Young-diagram inequalities for an SU(3) strip with two sites, one triangle and one square per cell

For each n ∈ ℤ, the sites aₙ and bₙ have three states (colours), P swaps two sites, and

H = Σₙ [P(aₙ, bₙ) + P(bₙ, aₙ₊₁) + P(aₙ, aₙ₊₁) − P(bₙ, bₙ₊₂)].

Bound the ground-state energy per cell, e, in exact rationals.

Bounds and percentage ranges are rounded outwards (lower ends down, upper ends up), but values after ≈ are rounded to the nearest. The gap and percentages come from the printed bounds.

Averaged over n, let x = ⟨P(aₙ, bₙ) + P(bₙ, aₙ₊₁)⟩/2, y = ⟨P(aₙ, aₙ₊₁)⟩ and z = ⟨P(bₙ, bₙ₊₂)⟩, so that e = 2x + y − z. A block here is two groups of sites, with one coupling inside each and one between them. The sum P(A) of all swaps in a group equals Σ(column − row) over the boxes of its Young diagram, which has at most three rows and is written by row lengths. The swaps across are P(A; B) = P(A ∪ B) − P(A) − P(B), and α⊗β → γ gives the diagrams of A, B and A ∪ B. A block's lowest level, averaged over its images under the lattice's symmetries, is a linear inequality on the means, and a linear program combines these.

Single bonds give x ≥ −1, y ≥ −1 and z ≤ 1, so e ≥ −2 − 1 − 1 = −4. Such blocks of three gain nothing in x, y and z alone.

Blocks of four sites:
- P(a₁, b₁, b₂; a₂) is least for [21]⊗[1] → [211], at −2 − 0 = −2, so 2x + y ≥ −2 (the last optimum had −3).
Then e = (2x + y) − z ≥ −2 − 1 = −3. An optimal point is x = −2/3, y = −2/3, z = 1.

Blocks of up to five sites:
- P(a₁, b₁, b₂, a₃; a₂) is least for [22]⊗[1] → [221], at −2 − 0 = −2, tied with [31]⊗[1] → [311], so x + y ≥ −1 (was −4/3).
- 2P(a₁, a₂; b₁) − P(a₁, a₂) is least for [11]⊗[1] → [111], at 2(−3 + 1) − (−1) = −3, tied with [2]⊗[1] → [21], so 4x − y ≥ −3.
Then e = (6/5)(x + y) + (1/5)(4x − y) − z ≥ −6/5 − 3/5 − 1 = −14/5 = −2.8. An optimal point is x = −4/5, y = −1/5, z = 1. Such blocks of six gain nothing in x, y and z alone.

Bring in the uncoupled p = ⟨P(aₙ, bₙ₊₁) + P(bₙ, aₙ₊₂)⟩/2, which must cancel in the end:
- 2P(b₁, b₂, b₃; a₂, a₃) + P(a₂, a₃) is least for [21]⊗[2] → [221], at 2(−2 − 0 − 1) + 1 = −5, tied with [3]⊗[11] → [311], so 8x + y + 4p ≥ −5.
- −2P(b₁, a₂; b₃) + P(b₁, a₂) is least for [11]⊗[1] → [21], at −2(0 + 1) + (−1) = −3, tied with [2]⊗[1] → [3], so x − 2z − 2p ≥ −3.
Then e = (8/9)(x + y) + (1/9)(8x + y + 4p) + (2/9)(x − 2z − 2p) − (5/9)z ≥ −8/9 − 5/9 − 2/3 − 5/9 = −8/3 ≈ −2.6667. An optimal point is x = −2/3, y = −1/3, z = 1, p = 1/6.

Bring in the uncoupled q = ⟨P(bₙ, bₙ₊₁)⟩, which must cancel in the end:
- 3P(b₁, a₂, b₂; a₁, a₃) + 5P(b₁, a₂, b₂) is least for [111]⊗[11] → [221], at 3(−2 + 3 + 1) + 5×(−3) = −9, tied with [111]⊗[2] → [311] and [21]⊗[2] → [221], so 16x + 6y + 6p + 5q ≥ −9.
- 2P(b₁, b₂; a₂) − P(b₁, b₂) is least for [11]⊗[1] → [111], at 2(−3 + 1) − (−1) = −3, tied with [2]⊗[1] → [21], so 4x − q ≥ −3.
Then e = (9/11)(x + y) + (1/33)(16x + 6y + 6p + 5q) + (1/11)(x − 2z − 2p) + (5/33)(4x − q) − (9/11)z ≥ −9/11 − 3/11 − 3/11 − 5/11 − 9/11 = −29/11 ≈ −2.6364. An optimal point is x = −7/11, y = −4/11, z = 1, p = 2/11, q = 5/11.

All two-group blocks of up to six among nine consecutive sites (ordered a₁, b₁, a₂, …), with 12 unknowns, stay at −29/11. The uncoupled p and q were picked with hindsight, by trying subsets of the means in this program's certificate.

From above, take products of antisymmetrized blocks. A swap is −1 inside one, and between blocks its mean is the chance of equal colours. Periods of 1, 2, 3 and 4 cells were searched.
- Single sites, repeated every two cells: give colour 1 to a₁, colour 2 to b₁, b₂ and colour 3 to a₂. Then x = 0, y = 0 and z = 1, so e ≤ −1.
- Pairs, repeated every two cells: antisymmetrize a₁a₂ in colours {1, 2}; give colour 3 to b₁, b₂. Then x = 0, y = (−1 + 1/2)/2 = −1/4 and z = 1, so e ≤ −5/4 = −1.25.
- Up to three sites, repeated every two cells: antisymmetrize a₁b₁a₂ in a singlet; give colour 1 to b₂. Then x = (−2×1 + 2×1/3)/4 = −1/3, y = (−1 + 1/3)/2 = −1/3 and z = (1/3 + 1)/2 = 2/3, so e ≤ −5/3 ≈ −1.6667.

Numerically, weighted clusters of 9 sites certify e ≥ −2.196 (1 s), and a matrix-product state of bond dimension 32 certifies e ≤ −2.064 (3 s). The gap between the rational bounds −29/11 and −5/3 is 0.970, about 36% of the best upper bound's depth below the infinite-temperature energy of 2/3. By the numerical bounds, the rational lower bound's own error is 45 to 60% of that gap.

The matrix-product state has x = −0.4472, y = −0.3832, z = 0.7874, p = 0.1409 and q = 0.8661 (uncertified). Its excess over −29/11 is the sum of each inequality's slack times its multiplier:

inequality | slack | multiplier | product
x + y ≥ −1 | 0.1696 | 9/11 | 0.1388
16x + 6y + 6p + 5q ≥ −9 | 4.7215 | 1/33 | 0.1431
x − 2z − 2p ≥ −3 | 0.6962 | 1/11 | 0.0633
4x − q ≥ −3 | 0.3451 | 5/33 | 0.0523
z ≤ 1 | 0.2126 | 9/11 | 0.1739

These products, from the rounded means, add up to 0.5714.